Three lower bounds compared for a Coulomb-plus-quadratic potential in five dimensions

(a) A particle in five dimensions has H = −∇² + V with V = 2r² − 16/r (ħ²/2m = 1). E₀ is its lowest energy with angular momentum ℓ = 1. Bound E₀ by a solvable potential, by a factorization and by Temple's inequality.
(b) As in (a), with ℓ = 2.

Bounds are rounded outwards (lower ones down, upper ones up), and energy variances are rounded up. Gaps, percentages and ratios of misses come from the rounded numbers as printed.

(a) Writing ψ = rYf(r), with Y a spherical harmonic, makes f a radial function in 7 dimensions, with ∇²f = f″ + 6f′/r and weight r⁶.

The Coulomb potential V₀ = −20/r has levels eₙ = −100/(n + 3)². Since
  r(V − V₀ − 6) = 2r³ − 6r + 4 = (r − 1)²(2r + 4) ≥ 0
min–max gives E₀ ≥ −100/9 + 6 = −46/9.

For real W(r), integrating ‖f′ + Wf‖² by parts gives H = A†A + U, with A = d/dr + W and U = V + div W − W², where div W = W′ + 6W/r (it is enough to treat f that vanish near r = 0). As A†A ≥ 0, E₀ ≥ inf U, and a number lies under U if the difference can be written with no negative term. With W = kr + b + a/r, U = (2 − k²)r² − 2bkr − 2ak − b² + 7k + (−2ab + 6b − 16)/r + (5a − a²)/r², and inf U is largest near a = 0.114, b = 2.27 and k = 0.917. For W = 23r/25 + 57/25 + 21/(200r),
  div W = 161/25 + 342/(25r) + 21/(40r²) and W² = 529r²/625 + 2622r/625 + 13479/2500 + 1197/(2500r) + 441/(40000r²)
  U = 721r²/625 − 2622r/625 + 2621/2500 − 6997/(2500r) + 20559/(40000r²)
  r²(U + 431/100) = 721r⁴/625 − 2622r³/625 + 3349r²/625 − 6997r/2500 + 20559/40000 = (r − 1/2)²[(721/625)(r − 1901/1442)² + 5507/540750] + (1/75)(r − 7/8)² ≥ 0
so E₀ ≥ −431/100 = −4.31.

Let E₁ be the next level in this sector. The Coulomb potential V₀ = −24/r has levels eₙ = −144/(n + 3)². Since
  r(V − V₀ − 75/8) = 2r³ − 75r/8 + 8 = (r − 5/4)²(2r + 5) + 3/16 ≥ 0
min–max gives E₁ ≥ −9 + 75/8 = 3/8. If E₁ ≥ ρ, then (H − E₀)(H − ρ) ≥ 0, so a state of mean energy η < ρ and variance σ² gives Temple's bounds η − σ²/(ρ − η) ≤ E₀ ≤ η.

For f = (1 + 2r)φ with φ = e^(−4r), (H + 4)f = (4r³ + 2r² − 24r + 20 − 4/r)φ. Averaging over the normalized φ², ⟨rⁿ⁺¹⟩/⟨rⁿ⟩ = (n + 7)/8, so ⟨1/r²⟩ = 32/15, ⟨1/r⟩ = 4/3, ⟨r⟩ = 7/8, ⟨r²⟩ = 7/8, ⟨r³⟩ = 63/64, ⟨r⁴⟩ = 315/256, ⟨r⁵⟩ = 3465/2048 and ⟨r⁶⟩ = 10395/4096. Then
  ‖f‖² = ⟨4r² + 4r + 1⟩ = 7/2 + 7/2 + 1 = 8
  (f, (H + 4)f) = ⟨8r⁴ + 8r³ − 46r² + 16r + 12 − 4/r⟩ = 315/32 + 63/8 − 161/4 + 14 + 12 − 16/3 = −179/96
  ‖(H + 4)f‖² = ⟨16r⁶ + 16r⁵ − 188r⁴ + 64r³ + 624r² − 976r + 592 − 160/r + 16/r²⟩ = 10395/256 + 3465/128 − 14805/64 + 63 + 546 − 854 + 592 − 640/3 + 512/15 = 5309/1280
so η = −4 + (−179/96)/8 = −3251/768 and σ² = (5309/1280)/8 − (179/768)² < 0.465. Thus E₀ ≥ −3251/768 − 0.465/(3/8 + 3251/768) > −4.334.

So −4.310 ≤ E₀ ≤ −4.233, a gap of 0.69% of the kinetic energy (11.2). Numerically (uncertified) E₀ ≈ −4.2670. On the same scale the lower bounds −5.112, −4.310 and −4.334 miss it by 7.5%, 0.38% and 0.60%, and the upper by 0.30%. Here the factorization comes 0.067/0.043 ≈ 1.6 times closer than Temple's inequality.

(b) Writing ψ = r²Yf(r), with Y a spherical harmonic, makes f a radial function in 9 dimensions, with ∇²f = f″ + 8f′/r and weight r⁸.

The isotonic potential V₀ = 49r²/25 − 234/(25r²) has levels eₙ = (7/5)(4n + 27/5). Since
  r²(V − V₀ + 34/5) = r⁴/25 + 34r²/5 − 16r + 234/25 = (r − 1)²(r²/25 + 2r/25 + 81/125) + (784/125)(r − 33/28)² ≥ 0
min–max gives E₀ ≥ 189/25 − 34/5 = 19/25.

For real W(r), integrating ‖f′ + Wf‖² by parts gives H = A†A + U, with A = d/dr + W and U = V + div W − W², where div W = W′ + 8W/r (it is enough to treat f that vanish near r = 0). With W = br + a, U = (2 − b²)r² − 2abr + 9b − a² + (8a − 16)/r, and inf U is largest near a = 2.00 and b = 0.870. For W = 5r/6 + 2,
  div W = 15/2 + 16/r and W² = 25r²/36 + 10r/3 + 4
  U = 47r²/36 − 10r/3 + 7/2
  U − 129/94 = 47r²/36 − 10r/3 + 100/47 = (47/36)(r − 60/47)² ≥ 0
so E₀ ≥ 129/94 > 1.37.

The isotonic potential V₀ = 49r²/25 − 234/(25r²) has levels eₙ = (7/5)(4n + 27/5). Since
  r²(V − V₀ + 55/8) = r⁴/25 + 55r²/8 − 16r + 234/25 = (800/117)(r − 117/100)² + r⁴/25 + 35r²/936 ≥ 0
min–max gives E₁ ≥ 329/25 − 55/8 = 1257/200 > 6.

For f = φ = e^(−3r), (H + 9)f = (2r² + 8/r)φ. Averaging over the normalized φ², ⟨rⁿ⁺¹⟩/⟨rⁿ⟩ = (n + 9)/6, so ⟨1/r²⟩ = 9/14, ⟨1/r⟩ = 3/4, ⟨r⟩ = 3/2, ⟨r²⟩ = 5/2 and ⟨r⁴⟩ = 55/6. Then
  (f, (H + 9)f) = ⟨2r² + 8/r⟩ = 5 + 6 = 11
  ‖(H + 9)f‖² = ⟨4r⁴ + 32r + 64/r²⟩ = 110/3 + 48 + 288/7 = 2642/21
so η = −9 + 11 = 2 and σ² = 2642/21 − 11² = 101/21. Thus E₀ ≥ 2 − (101/21)/(6 − 2) = 67/84 > 0.79.

So 1.37 ≤ E₀ ≤ 2.00, a gap of 6.1% of the kinetic energy (10.4). Numerically (uncertified) E₀ ≈ 1.578. On the same scale the lower bounds 0.76, 1.37 and 0.79 miss it by 7.9%, 2.0% and 7.6%, and the upper by 4.1%. Here the factorization comes 0.788/0.208 ≈ 3.8 times closer than Temple's inequality.